The order of the levels of a Coulomb, logarithmic and linear potential for strangeonium

In the continuum in three dimensions, H = −2∇² + V(r), in GeV and GeV⁻¹, for two quarks of mass 0.5, with V(r) = −0.25/r + 0.4 ln r + 0.1r. A level's label starts with its number of radial nodes plus one. In what order do the lowest levels come, and how short a proof does each step have?

Bounds are rounded outwards (lower ones down, upper ones up), and each staircase's heights away from the curve that it bounds, sometimes with an extra margin. Gaps between levels come from the printed numbers.

At a fixed energy ε, w = √r times the radial function obeys w″ = Qw in the variable ln r, with Q = (ℓ + ½)² + 0.5r²(V − ε). By Sturm's theorem its zeros count the sector's levels below ε, and raising Q can only remove zeros. So a staircase above Q can prove that one level is below ε, and a staircase below Q that the next is above. The table lists consecutive levels from a validated integration, with the running number of states, not counting spin. It then gives the uncertified kinetic energy, the gap to the next level, between the middles of their intervals and relative to the lower one's kinetic energy, a separating ε, and the fewest steps found for the two staircases, with at most 60 each and round radii.

level | E between | states | ⟨T⟩ | gap | ε | steps
1s | 1.0021 and 1.0022 | 1 | 0.408 | 124% | 1.3 | 6 + 3
1p | 1.5088 and 1.5089 | 4 | 0.474 | 50% | 1.63 | 9 + 13
2s | 1.7471 and 1.7472 | 5 | 0.539 | 24% | 1.84 | 21 + 16
1d | 1.8756 and 1.8757 | 10 | 0.545 | 37% | 1.94 | 13 + 9
2p | 2.0765 and 2.0766 | 13 | 0.601 | 17% | 2.15 | 22 + 16
1f | 2.1804 and 2.1805 | 20 | 0.612 | 15% | 2.21 | 23 + 39
3s | 2.2740 and 2.2741 | 21 | 0.659 | 13% | 2.33 | 49 + 45
2d | 2.3587 and 2.3588 | 26 | 0.664 | 14% | 2.42 | 23 + 15
1g | 2.4486 and 2.4487 | 35 | 0.676 | – | – | –

Three of these pairs of staircases are written out below. On a step of height ±k², let a be k times its length in ln r. Then y = w′/w becomes k(y + k tanh a)/(k + y tanh a) for +k², and k(y − k tan a)/(k + y tan a) for −k². A finite first step starts w at y = k, and the last step adds a zero if it's entered with y < −k. A wall is an infinitely high step, which starts w at zero or ends the count. Each row gives the radius where a step ends, its height (proved in interval arithmetic), a, the new y and the zeros so far. The proof itself uses unrounded a and y.

For 1p < 1.63, Q = 0.005(450 − 25r − 163r² + 10r³ + 40r² ln r), and a staircase above Q must give at least one zero:
r | height | a | y | zeros
1.75 | 2.26 | – | 1.503 | 0
2.55 | 0.15 | 0.1458 | 0.9983 | 0
3.3 | −1.32 | 0.2962 | 0.5119 | 0
4.1 | −2.64 | 0.3527 | −0.07718 | 0
6.3 | −3.77 | 0.8341 | −2.319 | 0
7.5 | −0.76 | 0.1520 | −4.140 | 0
8.9 | 6.47 | 0.4353 | −9.300 | 0
12.5 | 49.93 | 2.400 | 7.973 | 1
∞ | wall | – | – | 1

For 2s > 1.63, Q = 0.005(50 − 25r − 163r² + 10r³ + 40r² ln r), and a staircase below Q must give at most one zero:
r | height | a | y | zeros
0.235 | 0.16 | – | 0.4000 | 0
0.48 | −0.03 | 0.1237 | 0.2940 | 0
0.73 | −0.29 | 0.2258 | 0.1514 | 0
0.99 | −0.63 | 0.2418 | −0.04241 | 0
1.3 | −1.1 | 0.2857 | −0.3547 | 0
1.65 | −1.68 | 0.3090 | −0.8421 | 0
2.05 | −2.4 | 0.3363 | −1.708 | 0
2.6 | −3.42 | 0.4395 | −4.557 | 0
6.9 | −6.5 | 2.488 | −1.100 | 1
8 | −4.6 | 0.3173 | −2.170 | 1
9.1 | −0.7 | 0.1078 | −3.143 | 1
10.5 | 5.87 | 0.3467 | −4.115 | 1
∞ | 18.81 | – | k ≈ 4.337 | 1

For 2s < 1.84, Q = 0.005(50 − 25r − 184r² + 10r³ + 40r² ln r), and a staircase above Q must give at least two zeros:
r | height | a | y | zeros
0.34 | 0.26 | – | 0.5099 | 0
0.59 | 0.08 | 0.1559 | 0.4329 | 0
0.78 | −0.17 | 0.1151 | 0.3436 | 0
0.96 | −0.41 | 0.1330 | 0.2407 | 0
1.15 | −0.68 | 0.1489 | 0.1120 | 0
1.35 | −0.99 | 0.1595 | −0.04721 | 0
1.55 | −1.36 | 0.1611 | −0.2383 | 0
1.75 | −1.75 | 0.1605 | −0.4661 | 0
2 | −2.17 | 0.1967 | −0.8108 | 0
2.3 | −2.72 | 0.2305 | −1.354 | 0
2.7 | −3.41 | 0.2961 | −2.470 | 0
4.4 | −4.36 | 1.020 | 6.346 | 1
5.3 | −8.11 | 0.5300 | 2.029 | 1
7.1 | −9.35 | 0.8941 | −0.9737 | 1
7.8 | −7.97 | 0.2655 | −1.921 | 1
8.5 | −5.65 | 0.2043 | −2.899 | 1
9.4 | −1.08 | 0.1046 | −4.254 | 1
10.5 | 7.24 | 0.2978 | −6.406 | 1
12 | 24.24 | 0.6574 | −14.29 | 1
15.5 | 95.18 | 2.497 | 10.48 | 2
∞ | wall | – | – | 2

For 1d > 1.84, Q = 6.25 − 0.125r − 0.92r² + 0.05r³ + 0.2r² ln r, and a staircase below Q must give no zeros:
r | height | a | y | zeros
2.05 | 3.16 | – | 1.778 | 0
2.65 | 1.75 | 0.3396 | 1.535 | 0
3.1 | 0.68 | 0.1293 | 1.324 | 0
3.5 | −0.25 | 0.06068 | 1.115 | 0
3.9 | −1.13 | 0.1150 | 0.8846 | 0
4.3 | −1.93 | 0.1356 | 0.6394 | 0
4.7 | −2.64 | 0.1445 | 0.3811 | 0
5.2 | −3.34 | 0.1848 | 0.03809 | 0
7.3 | −3.95 | 0.6742 | −1.527 | 0
7.9 | −3.06 | 0.1382 | −2.014 | 0
8.5 | −1.71 | 0.09573 | −2.511 | 0
9.2 | 0.34 | 0.04614 | −3.100 | 0
10 | 3.73 | 0.1610 | −3.754 | 0
11 | 9.05 | 0.2867 | −4.472 | 0
13 | 18.13 | 0.7113 | −5.222 | 0
∞ | 45.69 | – | k ≈ 6.759 | 0

For 1d < 1.94, Q = 6.25 − 0.125r − 0.97r² + 0.05r³ + 0.2r² ln r, and a staircase above Q must give at least one zero:
r | height | a | y | zeros
2.25 | 6.26 | – | 2.502 | 0
3.1 | 2.45 | 0.5016 | 1.854 | 0
3.7 | 0.21 | 0.08108 | 1.425 | 0
4.3 | −1.37 | 0.1759 | 1.000 | 0
4.9 | −2.85 | 0.2205 | 0.5490 | 0
5.6 | −4.13 | 0.2714 | −0.01532 | 0
7.6 | −5.28 | 0.7017 | −1.969 | 0
8.5 | −3.26 | 0.2021 | −3.011 | 0
9.4 | 0.5 | 0.07117 | −4.245 | 0
10.5 | 7.73 | 0.3077 | −6.273 | 0
12 | 23.04 | 0.6410 | −13.64 | 0
15.5 | 89.17 | 2.417 | 10.31 | 1
∞ | wall | – | – | 1

For 2p > 1.94, Q = 0.005(450 − 25r − 194r² + 10r³ + 40r² ln r), and a staircase below Q must give at most one zero:
r | height | a | y | zeros
1.25 | 0.7 | – | 0.8367 | 0
1.9 | −0.7 | 0.3503 | 0.3889 | 0
2.45 | −2.1 | 0.3684 | −0.1546 | 0
3.1 | −3.8 | 0.4587 | −1.163 | 0
3.9 | −5.9 | 0.5576 | −3.817 | 0
9.1 | −10.1 | 2.693 | −1.449 | 1
10.5 | −5 | 0.3200 | −2.788 | 1
12.5 | 3.7 | 0.3354 | −4.077 | 1
∞ | 25.7 | – | k ≈ 5.070 | 1